Ground-state bootstrap of two planar rotors with chiral coupling

The angles φⱼ have period 2π, and nⱼ = −i ∂/∂φⱼ has no cut-off. H = n₁² + 0.5n₂² + V, with
  V = 2 sin(φ₁ − φ₂) + 4 cos 3φ₁ + 4 cos 3φ₂.
Bound the ground energy E₀ on both sides.

Bounds are rounded outwards (lower ones down, upper ones up). Gaps and growth factors come from the printed numbers.

For an angle θ, write i[H, θ] = 2κm with [θ, m] = i, and V′ = i[m, V]. The stationarity of m sin tθ is the recursion 2κt⟨m cos tθ m⟩ = ⟨V′ sin tθ⟩ − ½κt³⟨cos tθ⟩. For instance, at t = 1:
  θ = 3φ₁: κ = 9, m = (1/3)n₁, V′ = (2 cos(φ₁ − φ₂) − 12 sin 3φ₁)/3
    ⟨m cos θ m⟩ = (−12 − 27⟨cos 3φ₁⟩ + 2⟨sin(2φ₁ + φ₂)⟩ + 2⟨sin(4φ₁ − φ₂)⟩ + 12⟨cos 6φ₁⟩)/108
  θ = φ₁ − φ₂: κ = 1.5, m = (2n₁ − n₂)/3, V′ = 2 cos(φ₁ − φ₂) − 8 sin 3φ₁ + 4 sin 3φ₂
    ⟨m cos θ m⟩ = (−3⟨cos(φ₁ − φ₂)⟩ − 16⟨cos(2φ₁ + φ₂)⟩ − 8⟨cos(φ₁ + 2φ₂)⟩ + 4⟨sin(2φ₁ − 2φ₂)⟩ + 16⟨cos(4φ₁ − φ₂)⟩ + 8⟨cos(φ₁ − 4φ₂)⟩)/12
  θ = 3φ₂: κ = 4.5, m = (1/3)n₂, V′ = (−2 cos(φ₁ − φ₂) − 12 sin 3φ₂)/3
    ⟨m cos θ m⟩ = (−24 − 4⟨sin(φ₁ + 2φ₂)⟩ − 27⟨cos 3φ₂⟩ + 4⟨sin(φ₁ − 4φ₂)⟩ + 24⟨cos 6φ₂⟩)/108

For a real periodic F, H is the local energy ε = (H exp F)/exp F plus a positive form in the operators ∂ⱼ − ∂ⱼF. Take
  F = −0.3 sin(φ₁ − φ₂) − 0.3 cos 3φ₁ − 0.5 cos 3φ₂
  ∂₁F = −0.3 cos(φ₁ − φ₂) + 0.9 sin 3φ₁
  ∂₂F = 0.3 cos(φ₁ − φ₂) + 1.5 sin 3φ₂
  ε = −1.035 + 1.55 sin(φ₁ − φ₂) + 1.3 cos 3φ₁ + 0.27 sin(2φ₁ + φ₂) − 0.225 sin(φ₁ + 2φ₂) + 1.75 cos 3φ₂ − 0.0675 cos(2φ₁ − 2φ₂) + 0.27 sin(4φ₁ − φ₂) + 0.225 sin(φ₁ − 4φ₂) + 0.405 cos 6φ₁ + 0.5625 cos 6φ₂
A sum of squares proves ε ≥ −4.7, so E₀ ≥ −4.7. With more harmonics,
  F = −0.38 sin(φ₁ − φ₂) − 0.41 cos 3φ₁ − 0.63 cos 3φ₂ − 0.02 sin(4φ₁ − φ₂) − 0.01 cos 6φ₁ − 0.03 cos 6φ₂
  ε = −1.770975 + 1.3316 sin(φ₁ − φ₂) + 0.202 cos 3φ₁ + 0.4722 sin(2φ₁ + φ₂) − 0.3591 sin(φ₁ + 2φ₂) + 0.9949 cos 3φ₂ − 0.1083 cos(2φ₁ − 2φ₂) + 0.1374 sin(4φ₁ − φ₂) + 0.3591 sin(φ₁ − 4φ₂) + 0.39645 cos 6φ₁ + 0.0228 sin(5φ₁ + φ₂) − 0.0189 sin(4φ₁ + 2φ₂) − 0.0342 sin(φ₁ + 5φ₂) + 0.353025 cos 6φ₂ − 0.0342 cos(5φ₁ − 2φ₂) + 0.1212 sin(7φ₁ − φ₂) + 0.0189 sin(4φ₁ − 4φ₂) + 0.0342 sin(φ₁ − 7φ₂) + 0.0738 cos 9φ₁ − 0.0018 sin(4φ₁ + 5φ₂) + 0.1701 cos 9φ₂ − 0.0033 cos(8φ₁ − 2φ₂) + 0.0048 sin(10φ₁ − φ₂) + 0.0018 sin(4φ₁ − 7φ₂) + 0.0018 cos 12φ₁ + 0.0081 cos 12φ₂
Now ε ≥ −4.19, so E₀ ≥ −4.19.

At level L, an operator O combines products of up to L of V's exponentials, and of up to L − 1 with one nⱼ. Every state has ⟨O†O⟩ ≥ 0, and the ground state is stationary and has ⟨O†[H, O]⟩ ≥ 0 too. The least and greatest ⟨H⟩ that they allow bound E₀, by exactly checked semidefinite duals. The gap is from the lower bound to the best trial energy, relative to the energy gained from V, −E₀ ≈ 3.38.

L | operators | lower, from ⟨O†O⟩ alone | lower | upper | gap | seconds
1 | 9 | −4.70 | −4.29 | none | 0.27 | 0.07
2 | 39 | −3.443 | −3.401 | 0.22 | 0.0056 | 3

Trial states give E₀ ≤ −3.345 (a product state) and E₀ ≤ −3.382 (all |nⱼ| ≤ 15). With constraints left out at level 2:

restriction | lower | distance from the best trial energy grows by
no exponential multiplies an nⱼ | −3.52 | ×7.3
no product of two exponentials | −3.57 | ×9.9
no new operator uses 3φ₁ | −3.55 | ×8.8
no new operator uses φ₁ − φ₂ | −3.53 | ×7.8
no new operator uses 3φ₂ | −3.59 | ×11

The constraints bound other means too. The last two columns are uncertified.

mean of | certified at level 2, with ⟨H⟩ ≤ the trial energy | an optimum of ⟨O†O⟩ ≥ 0 at level 1 | product state
sin(φ₁ − φ₂) | [−0.781, −0.724] | −0.85 | −0.76
cos 3φ₁ | [−0.474, −0.424] | −0.54 | −0.45
cos 3φ₂ | [−0.637, −0.595] | −0.65 | −0.63
n₁² | [1.14, 1.39] | 0.92 | 1.31
n₁n₂ | [−0.139, −0.065] | −0.086 | 0 within 10⁻⁴
cos(φ₁ − φ₂) | [−0.36, −0.22] | 0 within 10⁻⁴ | −0.33
n₂² | [2.10, 2.44] | 1.67 | 2.39

Second-order perturbation theory gives −4.000, which is provably too low. The harmonic approximation min V + ½Σω, with min V ≈ −9.757 and ω ≈ 6.12, 8.69, gives −2.352, which is provably too high.